Gap of an XYZ ferromagnet at its factorizing field on the breathing pyrochlore lattice

Spins ½ sit on the breathing pyrochlore lattice (each site has 3 up-tetrahedron bonds and 3 down-tetrahedron bonds). H sums a term h over the bonds: P + (1/2)Q on up-tetrahedron bonds and 2P + 2Q on down-tetrahedron bonds, where P projects on |↑↑⟩ − 3|↓↓⟩ and Q on the singlet. Bound the least nonzero level Δ in the limit of large tori.

All bounds are rounded outwards (lower ones down, upper ones up). The percentage width comes from the printed bounds.

In Pauli matrices, h = 3/8 − (11/40)XX′ + (1/40)YY′ + (1/8)ZZ′ − (1/5)(Z + Z′) on up-tetrahedron bonds and h = 1 − (4/5)XX′ − (1/5)YY′ − (2/5)(Z + Z′) on down-tetrahedron bonds. The two uniform products of |↑⟩ ± (√3/3)|↓⟩ have zero energy, and overlap by 1/2 per site.

Upper bounds. Call one ground state's spin 0 and the orthogonal spin 1. Then h on up-tetrahedron bonds gives 01 the energy 11/20 and 11 the energy 2/5, with amplitude 1/20 for 01 ↔ 10 and −√3/5 for 01 ↔ 11; h on down-tetrahedron bonds gives 01 the energy 8/5 and 11 the energy 4/5, with amplitude −2/5 for 01 ↔ 10 and −2√3/5 for 01 ↔ 11. Waves of a few flips become orthogonal to both ground states on large tori. One flip spread evenly over all sites costs 3 × 3/5 + 3 × 6/5 = 27/5. The normalized uniform waves of one flip, two on up-tetrahedron bonds and two on down-tetrahedron bonds have the matrix [[27/5,−3√2/5,−6√2/5], [−3√2/5,62/5,0], [−6√2/5,0,89/10]], whose lowest level gives Δ ≤ 4.64. The best one-flip Bloch wave found gives Δ ≤ 5.21. Bloch waves of all configurations within 1, 2, 3, 4 moves of one flip (16, 96, 662, 4690 per cell, 3 s) give 4.52, 4.19, 3.95, 3.93, and 51.1% of the best one's weight is on single flips.

Lower bounds come from H² ≥ γH. In H², products of disjoint bonds are ≥ 0, and adjacent ones obey {h,h′} ≥ −c(h + h′), with c set by the worse parity sector of three spins:
down-tetrahedron then down-tetrahedron, on ↑↑↑, ↓↓↑, ↓↑↓, ↑↓↓: h + h′ = [[2,−3,0,−3], [−3,14,−5,0], [0,−5,10,−5], [−3,0,−5,14]]/5, {h,h′} = [[2,−18,30,−18], [−18,90,−70,34], [30,−70,50,−70], [−18,34,−70,90]]/25, c = 4/5
down-tetrahedron then up-tetrahedron, on ↑↑↑, ↓↓↑, ↓↑↓, ↑↓↓: h + h′ = [[6,−12,0,−6], [−12,41,−5,0], [0,−5,25,−20], [−6,0,−20,38]]/20, {h,h′} = [[4,−21,45,−36], [−21,90,−70,43], [45,−70,50,−115], [−36,43,−115,180]]/100, c = 0.5501 ≤ 0.551
up-tetrahedron then up-tetrahedron, on ↑↑↑, ↓↓↑, ↓↑↓, ↑↓↓: h + h′ = [[4,−6,0,−6], [−6,23,−5,0], [0,−5,10,−5], [−6,0,−5,23]]/20, {h,h′} = [[8,−42,60,−42], [−42,180,−115,61], [60,−115,50,−115], [−42,61,−115,180]]/400, c = (−7 + 3√41)/40 ≤ 0.306
Also (1/2)h ≤ h² ≤ h on up-tetrahedron bonds and h² = 2h on down-tetrahedron bonds. So the weakest bonds, the down-tetrahedron ones, are left with γ = 2 − 6 × 0.551 − 4 × 4/5 ≈ −4.5, which proves nothing.

Knabe's argument squares the star of bonds at each site, which counts each adjacent pair once and each h² twice. The star of 6 has gap ≥ 0.506. Then the weakest bonds, the down-tetrahedron ones, are left with γ = 0.506 + 0.506 − 2 ≈ −0.99, which proves nothing.
The triangles of bonds have gap 17/20 or 12/5. Square each instead, correct the count of h², and pay c for the adjacent pairs left over. Then the weakest bonds, the up-tetrahedron ones, are left with γ = 2 × 0.85 − 1 − 6 × 0.551 ≈ −2.6, which proves nothing.

A semidefinite program instead splits H² − γH, sharing out its nearby products and each P and Q among clusters so that every cluster's operator is ≥ 0:
clusters added | shapes so far | unknown weights | Δ ≥ | seconds
three connected sites | 3 | 8 | fails (≈ −1.0) | 0.02
a site with its neighbours and all their mutual bonds | 4 | 28 | 0.884 | 0.2
loops of 3 and 6 sites | 5 | 36 | 1.20 | 0.2
all connected sets of 4 | 13 | 88 | 1.20 | 0.4
all connected sets of 5 | 29 | 316 | 1.58 | 1
two loops with a common bond, up to 7 sites | 31 | 368 | 2.05 | 2
Without the products of disjoint bonds, the last row would give 0.673.

So 2.05 ≤ Δ ≤ 3.93, a width of 48% of the upper bound.